Bosons with three-body repulsion on the simple cubic lattice at filling 1

Each site of the infinite simple cubic lattice holds any number of bosons, n = b†b. A site has 6 neighbours.
H = −Σ_⟨ij⟩ K_ij + Σ u_i, with K_ij = b_i†b_j + h.c. and u = −½n(n − 1) + (4/3)n(n − 1)(n − 2).
Bound e, the lowest energy per site at mean density ⟨n⟩ = 1.

Bounds and percentage ranges are rounded outwards (lower ends down, upper ends up), and the tail's coefficients down. Gaps and other percentages come from the printed numbers.

Anderson's bound writes H as a sum of overlapping cluster Hamiltonians h, each at least its lowest level. A chemical potential handles the density: replacing u by v = u + 5.3n shifts e by 5.3. Each h conserves N = Σ n, so small N can be diagonalized (levels at or near the minimum are rounded down, to certified floors). For the tail of large N, h is bounded by a sum of one-site floors, since ±K_ij ≤ n_i + n_j.
A bond has h = −K₁₂ + (1/6)(v₁ + v₂). On |1, 1⟩, |2, 0⟩ (symmetrized) it is [53/30, −2; −2, 1.6]. For N = 0…4 the lowest levels are 0, −0.117, −0.3185, −0.308, 0.048. For whole n the floor is (2/9)n³ − 0.75n² + (37/90)n ≥ n − 151/60 on each end, so h ≥ N − 151/30, which is at least −0.0334 from N = 5 on. So e ≥ −5.3 + 3 × (−0.3185) ≥ −6.256.

For the star of bonds around a site, let h be 0.54u + 2.62n at the centre, plus the mean of 0.46u + 2.62n − 3K over its 6 neighbours. For N = 0…10 the lowest levels are 0, −0.112, −0.251, −0.386, −0.501, −0.588, −0.64, −0.6533, −0.624, −0.55, −0.424, and none is below −0.243 from there to N = 18. For whole n the floor is 0.72n³ − 2.43n² + 1.33n ≥ 0.41n − 2.12 on the centre and (23/225)n³ − 0.345n² + 0.17944n ≥ 0.41n − 1.03668 on each of 6 tips, so h ≥ 0.41N − 8.34008, which is at least −0.5501 from N = 19 on. The stars add up to H with u replaced by u + 5.24n, so e ≥ −5.24 − 0.6533 ≥ −5.894.

Trial states bound e from above. The best Gutzwiller product of one-site states that was found has probabilities P(0), P(1), … ≈ 0.322, 0.404, 0.229, 0.043, 0.002, <0.001, … with |⟨b⟩| = 0.98. From its unrounded amplitudes, on-site energy 0.047 and hopping −5.795 give e ≤ −5.748. Products of clusters of 2 sites, holding 1/6 of the bonds, give −5.751. Those of 4 sites, holding 1/3 of the bonds, give −5.756.

In the table, a cluster's bonds first have equal weights within a class, each with its share of its ends. Then each u, n and bond gets its own weight. The chemical potential is optimized for every entry. Sectors up to the listed N are certified one by one, on symmetric states, which hold the lowest level by Perron–Frobenius. Gaps from the reweighted bounds to −5.756 are relative to T = 5.80, the size of the hopping energy in the cluster product.
clusters | sites | N ≤ | states in the largest sector | e ≥ (equal) | e ≥ (reweighted) | gap | seconds
bonds | 2 | 24 | 13 | −6.256 | −6.256 | 8.6% | 0.09
4-rings | 4 | 10 | 47 | −6.005 | −6.005 | 4.3% | 0.06
two 4-rings on one bond | 6, 6 | 15 | 3936 | −5.933 | −5.927 | 2.9% | 2
stars | 7 | 21 | 1844 | −5.894 | −5.894 | 2.4% | 1

For the stars, leaving the weights of n or of u unoptimized gives −5.894 or −5.894. With all weights free, also making equivalent sites agree on every P(n) up to n = 4 gives −5.893. At the reweighted optimum (−5.894) the 7-site cluster has N = 7, and P(n) ≈ 0.309, 0.421, 0.233, 0.036, 0.001, <0.001, … on a site of degree 6, against 0.321, 0.405, 0.230, 0.042, 0.002, <0.001, … in the cluster product. Thus −5.893 ≤ e ≤ −5.756, and the Gutzwiller bound is too high by 0.13% to 2.5% of T.

With the hopping scaled by s, using reweighted stars:
s | e ≥ | Gutzwiller e ≤ | its largest |⟨b⟩|
1/4 | −1.574 | −1.514 | 0.94
1/2 | −2.984 | −2.886 | 0.97
3/4 | −4.431 | −4.306 | 0.98
5/4 | −7.366 | −7.202 | 0.99
3/2 | −8.843 | −8.665 | 0.99
2 | −11.810 | −11.607 | 0.99
As e is concave in s, the true hopping energy at s = 1 is at least (−11.81 + 5.756)/1 = −6.054 and at most (−5.756 + 1.574)/0.75 = −5.576.